Order of two Bloch levels at Γ in a hexagonal lattice with space group P312

A particle in the infinite continuum has H = −∇² + V, with

V = 0.2 C₁ − 0.2 C₂
C₁ = sin x − sin y − sin(x − y)
C₂ = cos(2x − y + z) + cos(x − 2y − z) + cos(x + y − z)

The coordinates are the phases bᵢ·r of the cell's reciprocal basis, so ∇² = ∂x² + ∂x∂y + ∂y² + 0.25∂z², with energies in units of ħ²b₁²/2m. Reciprocal vectors G = (h, j, l) have integer entries, and |G|² = h² + hj + j² + 0.25l².

At Bloch vector k = (0, 0, 0), sector A is even under (x, y, z) → (−x + y, −x, z) and (−x + y, y, −z). Sector B is even under (−x + y, −x, z), and odd under (−y, −x, −z). Bound their lowest levels, E_A and E_B, and Δ = E_B − E_A.

Bounds are rounded outwards (lower ones down, upper ones up). Percentages, and bounds on Δ for this V, come from the printed numbers.

Term by term V ≥ −(0.2×3 + 0.2×3) = −1.2, and subdividing the cell proves V ≥ v = −1.12.

Sector A has symmetrized waves of kinetic energy 0, 0.25, 1, …, of which nine are needed.

function | kinetic energy t | mean square
f₁ = 1 | 0 | 1
f₂ = cos x + cos y + cos(x − y) | 1 | 3/2
f₃ = sin x − sin y − sin(x − y) | 1 | 3/2
f₄ = [sin x − sin y − sin(x − y)] cos z | 1.25 | 3/4
f₅ = cos(2x − y) + cos(x − 2y) + cos(x + y) | 3 | 3/2
f₆ = cos(2x − y + z) + cos(x − 2y − z) + cos(x + y − z) | 3.25 | 3/2
f₇ = cos 2x + cos 2y + cos(2x − 2y) | 4 | 3/2
f₈ = [sin 2x − sin 2y − sin(2x − 2y)] cos z | 4.25 | 3/4
f₉ = sin(3x − 2y + z) − sin(3x − y + z) + sin(2x − 3y − z) − sin(2x + y − z) − sin(x − 3y − z) + sin(x + 2y − z) | 7.25 | 3

C₁f₁ = f₃
C₂f₁ = f₆
Vf₁ = 0.2 f₃ − 0.2 f₆
C₁f₃ = (3/2) f₁ − f₂ + f₅ − (1/2) f₇
C₂f₃ = f₄ − f₈ − (1/2) f₉
Vf₃ = 0.3 f₁ − 0.2 f₂ − 0.2 f₄ + 0.2 f₅ − 0.1 f₇ + 0.2 f₈ + 0.1 f₉

So f₁ has energy θ = 0, and squared couplings (after normalization) w₃ = 0.2²×(3/2) = 0.06 and w₆ = 0.2²×(3/2) = 0.06. Orthogonal to f₁ and f₃, H ≥ t + v ≥ 0.25 − 1.12 = −0.87. So E = −0.871 is a lower bound if the Schur complement of H − E on f₁ and f₃ is nonnegative. Each other function lowers that by at most the product of its couplings over t + v − E, which leaves [[a, b], [b, c]], with
a = 0.871 − 0.06/3.001 ≥ 0.851
c = 2.8065 − 0.06/0.751 − 0.03/1.001 − 0.06/2.751 − 0.015/3.751 − 0.03/4.001 − 0.03/7.001 ≥ 2.659
b = 0.3
As a > 0 and ac ≥ b², E_A ≥ −0.871. From above, f₁ + u f₃ has energy (0.6 u + 1.5 u²)/(1 + 1.5 u²), and u = −0.19 gives E_A ≤ −0.056.

Sector B starts at t = 0.25, 1, 1.25, …, of which twelve are needed.

function | t | mean square
g₁ = sin z | 0.25 | 1/2
g₂ = [sin x − sin y − sin(x − y)] sin z | 1.25 | 3/4
g₃ = [cos x + cos y + cos(x − y)] sin z | 1.25 | 3/4
g₄ = [sin x − sin y − sin(x − y)] sin 2z | 2 | 3/4
g₅ = sin(2x − y) − sin(x − 2y) − sin(x + y) | 3 | 3/2
g₆ = sin(2x − y + z) − sin(x − 2y − z) − sin(x + y − z) | 3.25 | 3/2
g₇ = sin(2x − y − z) − sin(x − 2y + z) − sin(x + y + z) | 3.25 | 3/2
g₈ = sin(2x − y + 2z) − sin(x − 2y − 2z) − sin(x + y − 2z) | 4 | 3/2
g₉ = [cos 2x + cos 2y + cos(2x − 2y)] sin z | 4.25 | 3/4
g₁₀ = [sin 2x − sin 2y − sin(2x − 2y)] sin 2z | 5 | 3/4
g₁₁ = cos(3x − 2y) − cos(3x − y) − cos(2x − 3y) + cos(2x + y) + cos(x − 3y) − cos(x + 2y) | 7 | 3
g₁₂ = cos(3x − 2y + 2z) − cos(3x − y + 2z) − cos(2x − 3y − 2z) + cos(2x + y − 2z) + cos(x − 3y − 2z) − cos(x + 2y − 2z) | 8 | 3

C₁g₁ = g₂
C₂g₁ = −(1/2) g₅ + (1/2) g₈
Vg₁ = 0.2 g₂ + 0.1 g₅ − 0.1 g₈
C₁g₂ = (3/2) g₁ − g₃ + (1/2) g₆ − (1/2) g₇ − (1/2) g₉
C₂g₂ = (1/2) g₄ − (1/2) g₁₀ − (1/4) g₁₁ + (1/4) g₁₂
Vg₂ = 0.3 g₁ − 0.2 g₃ − 0.1 g₄ + 0.1 g₆ − 0.1 g₇ − 0.1 g₉ + 0.1 g₁₀ + 0.05 g₁₁ − 0.05 g₁₂

Here θ = 0.25, and w₂ = 0.2²×(3/2) = 0.06, w₅ = 0.1²×3 = 0.03 and w₈ = 0.1²×3 = 0.03. Keeping g₁ and g₂, with E = −0.121 below 1 − 1.12:
a = 0.371 − 0.03/2.001 − 0.03/3.001 ≥ 0.346
c = 2.0565 − 0.06/0.251 − 0.015/1.001 − 0.06/2.251 − 0.015/3.251 − 0.015/4.001 − 0.015/6.001 − 0.015/7.001 ≥ 1.7628
b = 0.3
As a > 0 and ac ≥ b², E_B ≥ −0.121. From above, g₁ + u g₂ has energy (0.25 + 0.6 u + 1.875 u²)/(1 + 1.5 u²), and u = −0.19 gives E_B ≤ 0.194.

So far −0.065 ≤ Δ ≤ 1.065, which leaves the order open. Now let P project on a sector's n functions of least kinetic energy, listed above or not. Ritz's upper bound ignores the rest. Schur's lower bound keeps the couplings to them, but lowers V to −1.12 among them. Aronszajn's lowers W = V + 1.12 ≥ 0 to WP(PWP)⁻¹PW, and also bounds the second level, which Temple's inequality needs.

sector | n | Ritz (upper) | Schur | Aronszajn | Temple | (upper − best lower)/splitting | time
A | 1 | 0.00 | −0.88 | −0.88 | no bound | 350% | 4 ms
A | 5 | −0.058 | −0.115 | −0.097 | −1.961 | 15% | 5 ms
A | 11 | −0.060 | −0.089 | −0.088 | −0.335 | 11% | 5 ms
A | 26 | −0.07931 | −0.07971 | −0.07970 | −0.08927 | 0.15% | 7 ms
A | 58 | −0.0796456 | −0.0796520 | −0.0796520 | −0.0799488 | 0.0025% | 11 ms
A | 129 | −0.07965143 | −0.07965147 | −0.07965147 | −0.07965419 | 1.6×10⁻⁵% | 35 ms
B | 1 | 0.25 | −0.13 | −0.13 | no bound | 151% | 4 ms
B | 4 | 0.192 | 0.161 | 0.162 | 0.071 | 12% | 3 ms
B | 12 | 0.181 | 0.168 | 0.169 | 0.136 | 4.8% | 5 ms
B | 30 | 0.17225 | 0.17207 | 0.17207 | 0.17059 | 0.071% | 7 ms
B | 66 | 0.1721027 | 0.1720972 | 0.1720973 | 0.1720171 | 0.0021% | 14 ms
B | 150 | 0.17209777 | 0.17209774 | 0.17209774 | 0.17209735 | 1.2×10⁻⁵% | 45 ms

Hence 0.25174917 ≤ Δ ≤ 0.25174924, and A is lower. Among all the levels at this k (uncertified), E_A is band 1 and E_B is band 3.

First-order perturbation theory gives Δ = 0.25. Second order gives 0 − 0.06/1 − 0.06/3.25 ≈ −0.07846 for A, which is provably too high, by about 0.47% of |Δ|. For B it gives 0.25 − 0.06/1 − 0.03/2.75 − 0.03/3.75 ≈ 0.17109, which is provably too low, by about 0.40% of |Δ|.

With λV in place of V, the two unrounded second-order sums predict Δ ≈ 0.25 − 0.0004476 λ².

λ | predicted | certified Δ
−1 | 0.250 | [0.251, 0.252]
0.25 | 0.250 | [0.249, 0.250]
0.5 | 0.250 | [0.250, 0.251]
1 | 0.250 | [0.251, 0.252]
2 | 0.248 | [0.294, 0.295]
4 | 0.243 | [0.597, 0.598]